Delsarte–Yudin bounds for 23 axes on ℝP² with the Hertzian repulsion max(0, 1 − r/0.8)^(5/2)

N = 23 undirected axes in ℝ³ act as classical particles. Two at an angle θ have the distance r = sin θ. The energy E sums max(0, 1 − r/0.8)^(5/2) over all 253 pairs, and E₀ is its minimum. Particles may coincide.

Bounds are rounded outwards (lower ones down, upper ones up). Gaps and the slack on the trial come from the printed bounds.

Write max(0, 1 − r/0.8)^(5/2) as f(t), with t = cos²θ. The zonal polynomials of ℝP² are P₁ = (3t − 1)/2, P₂ = (35t² − 30t + 3)/8, P₃ = (231t³ − 315t² + 105t − 5)/16, P₄ = (6435t⁴ − 12012t³ + 6930t² − 1260t + 35)/128, P₅ = (46189t⁵ − 109395t⁴ + 90090t³ − 30030t² + 3465t − 63)/256, … By the addition theorem, each structure factor S_k = 1 + (2/23) Σ_pairs P_k(t) is a sum of squares. For h = Σ c_k P_k,
E = 264.5 c₀ − 11.5 h(1) + Σ_pairs (f − h) + 11.5 Σ_(k≥1) c_k S_k,
so E₀ ≥ 264.5 c₀ − 11.5 h(1) if h ≤ f and c₁, c₂, … ≥ 0. Numerically f = 0.0433 + 0.179 P₁ + 0.208 P₂ + 0.154 P₃ + 0.0892 P₄ + 0.0545 P₅ + 0.0403 P₆ + 0.0305 P₇ + 0.0226 P₈ + … No coefficient with 1 ≤ k ≤ 20 is below −10⁻⁵.

Linear programs find h, and interval arithmetic proves h ≤ f. The dual optimum (uncertified) gives a particle w partners at each contact point t, and its first negative S_k shows the least degree worth trying next. Up to degree 1 nothing beats h = 0 noticeably.
degree | t (w) with w ≥ 0.01 | f(t) | lower bound | next S_k ≤ −0.002 (k ≤ 30) | seconds
2 | 0 (9.7), 0.54 (12.3) | 0, 0.009 | 1.28 | S₃ = −4.9 | 0.05
3 | 0.1 (14), 0.656 (8) | 0, 0.037 | 3.412 | S₄ = −3.2 | 0.1
4 | 0 (5.8), 0.233 (10.1), 0.707 (6.1) | 0, 0, 0.059 | 4.1768 | S₅ = −0.94 | 0.07
5 | 0 (5.3), 0.19 (8.7), 0.455 (2.8), 0.726 (5.1) | 0, 0, 0.002, 0.07 | 4.1974 | S₇ = −0.87 | 0.07
7 | 0.006 (5.8), 0.198 (8.2), 0.435 (2.7), 0.724 (5.3) | 0, 0, 0.001, 0.069 | 4.2014 | S₁₀ = −1.4 | 0.07
10 | 0 (4.8), 0.078 (2.1), 0.223 (7.8), 0.474 (2.2), 0.725 (5.1) | 0, 0, 0, 0.003, 0.07 | 4.2059 | S₁₃ = −0.77 | 0.08
14 | 0 (4.3), 0.013 (0.89), 0.102 (2.2), 0.228 (7.4), 0.478 (2.1), 0.726 (5.1) | 0, 0, 0, 0, 0.003, 0.07 | 4.2067 | S₁₉ = −0.63 | 0.1
30 | 0.001 (5.1), 0.09 (1.8), 0.152 (0.7), 0.229 (7.2), 0.479 (2.1), 0.726 (5.1) | 0, 0, 0, 0, 0.003, 0.07 | 4.2068 | – | 0.1

The best of 300 descents has, numerically, the point group D4h and 6 kinds of site (8 + 4 + 4 + 4 + 2 + 1), with t from 0 to 0.763. Its S_k start 7.4×10⁻⁶, 0.00070, 0.00031, 0.011, 0.25, 3.8, 0.74, 0.77. Its verified energy gives 4.2068 ≤ E₀ ≤ 4.2378. Relative to the upper bound, the gap is 70% at degree 2, 19% at 3, 1.4% at 4, 0.95% at 5, 0.86% at 7, 0.75% at 10, 0.73% at 14 and 0.73% at 30.

A short certificate is exactly
h = 0.035633 + 0.14386 P₁ + 0.1535 P₂ + 0.09036 P₃ + 0.02803 P₄ + 0.00241 P₅ + 0.00048 P₇,
with h ≤ f proved on 31 subintervals. It has h(1) = 0.454273 against f(1) = 1, so E₀ ≥ 4.2007. Its slack on the trial is 0.0371. From unrounded values, the S_k supply 43.8% of that, including S₂ (3.3%), S₄ (9.5%), S₅ (19.0%) and S₇ (11.1%). The table shares out the rest, assigning the trial's pairs to the nearest local minimum of f − h.
t | P₁, P₂, P₃, P₄, P₅, P₇ | f | h | pairs | share of slack
0.004 | −0.494, 0.36, −0.287, 0.235, −0.194, −0.127 | 0 | −3×10⁻⁷ | 77 | 4.2%
0.198 | −0.203, −0.196, 0.327, −0.204, −0.035, −0.203 | 0 | −0.000004 | 88 | 13.2%
0.435 | 0.153, −0.428, 0.005, 0.312, −0.079, 0.125 | 0.000897 | 0.000892 | 28 | 16.2%
0.724 | 0.586, −0.047, −0.402, −0.275, 0.097, 0.171 | 0.069055 | 0.069053 | 60 | 22.6%

The same h gives E₀ ≥ 0.0178165N² − 0.2271365N for every N.
N | lower | upper
21 | 3.0872 | 3.1448
22 | 3.6261 | 3.6589
23 | 4.2007 | 4.2378
24 | 4.8110 | 4.8538
25 | 5.4569 | 5.5142